Ground-state bootstrap of two coupled Kerr oscillators and one linear mode with one-photon driving

Bosonic modes a, b and c have, with no cut-off on the number of quanta,
  H = a†²a² − 3a†a − 3(a† + a) + b†²b² − 3b†b − 3(b† + b) + 4c†c + 0.5(a†b + b†a) + 0.5(b†c + c†b) + 0.5(a†c + c†a).
Bound its lowest eigenvalue E₀ on both sides.

Bounds, including derived ones, are rounded outwards (lower ones down, upper ones up). Widths and growth factors come from the printed numbers, and keep two significant digits.

Means are taken in a ground state, averaged over (a, b) → (b, a) and complex conjugation, so they are real. The equations of motion are
  [a, H] = 2a†a² − 3a + 0.5b + 0.5c − 3
  [b, H] = 2b†b² + 0.5a − 3b + 0.5c − 3
  [c, H] = 0.5a + 0.5b + 4c
Stationarity, ⟨[O, H]⟩ = 0, gives
  O = a: 2⟨a†a²⟩ − 3⟨a⟩ + 0.5⟨b⟩ + 0.5⟨c⟩ − 3 = 0
  O = c: 0.5⟨a⟩ + 0.5⟨b⟩ + 4⟨c⟩ = 0
  O = a²: 4⟨a†a³⟩ − 4⟨a²⟩ + ⟨ab⟩ + ⟨ac⟩ − 6⟨a⟩ = 0
  O = ab: 2⟨a†a²b⟩ + 2⟨b†ab²⟩ + 0.5⟨a²⟩ − 6⟨ab⟩ + 0.5⟨ac⟩ + 0.5⟨b²⟩ + 0.5⟨bc⟩ − 3⟨a⟩ − 3⟨b⟩ = 0
  O = c²: ⟨ac⟩ + ⟨bc⟩ + 8⟨c²⟩ = 0
No operator lowers the ground energy, so ⟨O†[H, O]⟩ ≥ 0:
  O = a: −2⟨a†²a²⟩ + 3⟨a†a⟩ − 0.5⟨b†a⟩ − 0.5⟨c†a⟩ + 3⟨a⟩ ≥ 0
  O = a†: 2⟨a†²a²⟩ + ⟨a†a⟩ + 0.5⟨b†a⟩ + 0.5⟨c†a⟩ − 3⟨a⟩ − 3 ≥ 0
  O = c: −0.5⟨c†a⟩ − 0.5⟨c†b⟩ − 4⟨c†c⟩ ≥ 0
  O = c†: 0.5⟨c†a⟩ + 0.5⟨c†b⟩ + 4⟨c†c⟩ + 4 ≥ 0
  O = a†a: −0.5⟨b†a⟩ − 0.5⟨c†a⟩ + 3⟨a⟩ ≥ 0
  O = a†b: 2⟨a†²b†a²b⟩ − 2⟨a†b†²ab²⟩ − 0.5⟨a†b†a²⟩ + 4⟨a†b†ab⟩ − 0.5⟨a†c†ab⟩ + 0.5⟨b†²ab⟩ + 0.5⟨b†c†ab⟩ − 2⟨b†²b²⟩ + 3⟨a†ab⟩ − 3⟨b†ab⟩ − 0.5⟨b†a⟩ − 0.5⟨c†b⟩ + 3⟨b⟩ ≥ 0

By themselves, squares O†O with O above weight 2 add nothing, since their leading terms can't cancel. They count in the rows that impose both ⟨O†O⟩ ≥ 0 and ⟨O†[H, O]⟩ ≥ 0. The weights are 1 for a and b and 2 for c. The table has the least and greatest ⟨H⟩ that the constraints allow, for all O up to a weight, from exactly checked semidefinite duals. The width between them is relative to 2.31, the best upper bound's gain over the best coherent state, whose energy is about −19.694.

constraints | free moments | lower | upper | width | seconds
squares only | 32 | −22.016 | none | — | 0.03
both, weight 2 | 42 | −22.016 | −19.34 | 1.2 | 0.1
both, weight 3 | 146 | −22.003115 | −21.9996 | 0.0015 | 2
both, weight 4 | 363 | −22.00303985 | −22.0030385 | 5.8×10⁻⁷ | 57

A trial state with 18 oscillator states a mode gives E₀ ≤ −22.00303980. With constraints left out at weight 3, each bound's distance from the opposite end of the best interval, [−22.00303985, −22.00303980], grows by the factor in brackets:

restriction | lower | upper
O above weight 2 only annihilates | −22.0103 (×97) | −21.57 (×130)
O above weight 2 has at most one creation operator | −22.0051 (×27) | −21.81 (×56)
no O above weight 2 mixes modes | −22.0046 (×21) | −21.941 (×18)
⟨O†[H, O]⟩ ≥ 0 only to weight 2, stationarity kept | −22.0051 (×27) | −21.908 (×28)
⟨O†O⟩ only to weight 2 | −22.0091 (×81) | −21.934 (×20)

With ⟨H⟩ at most the trial state's energy, the constraints bound other means, beside uncertified values.

mean of | certified at weight 3 | an optimum with squares only
a†a | [2.62747, 2.62760] | 2.63
c†c | [0.14579, 0.14582] | 0.15
a†²a² | [5.17414, 5.17469] | 5.17
a† + a | [3.03636, 3.03649] | 3.03
a†² + a² | [3.58189, 3.58209] | 3.56
a†b + b†a | [4.46065, 4.46109] | 4.45
a†b† + ab | [4.79868, 4.79911] | 4.79
a†b†ab | [7.02119, 7.02190] | 7.03

The best coherent state, rounded to a = 1.5, b = 1.5 and c = −0.4, gives E₀ ≤ −19.685. The ratio ⟨a†²a²⟩/⟨a†a⟩² is in [0.7494, 0.7496], so the number distribution is narrower than Poisson's. The variance of a + a† is in [0.6165, 0.6179], below the vacuum's 1. The covariance of a†a and b†b is positive, in [0.1169, 0.1184].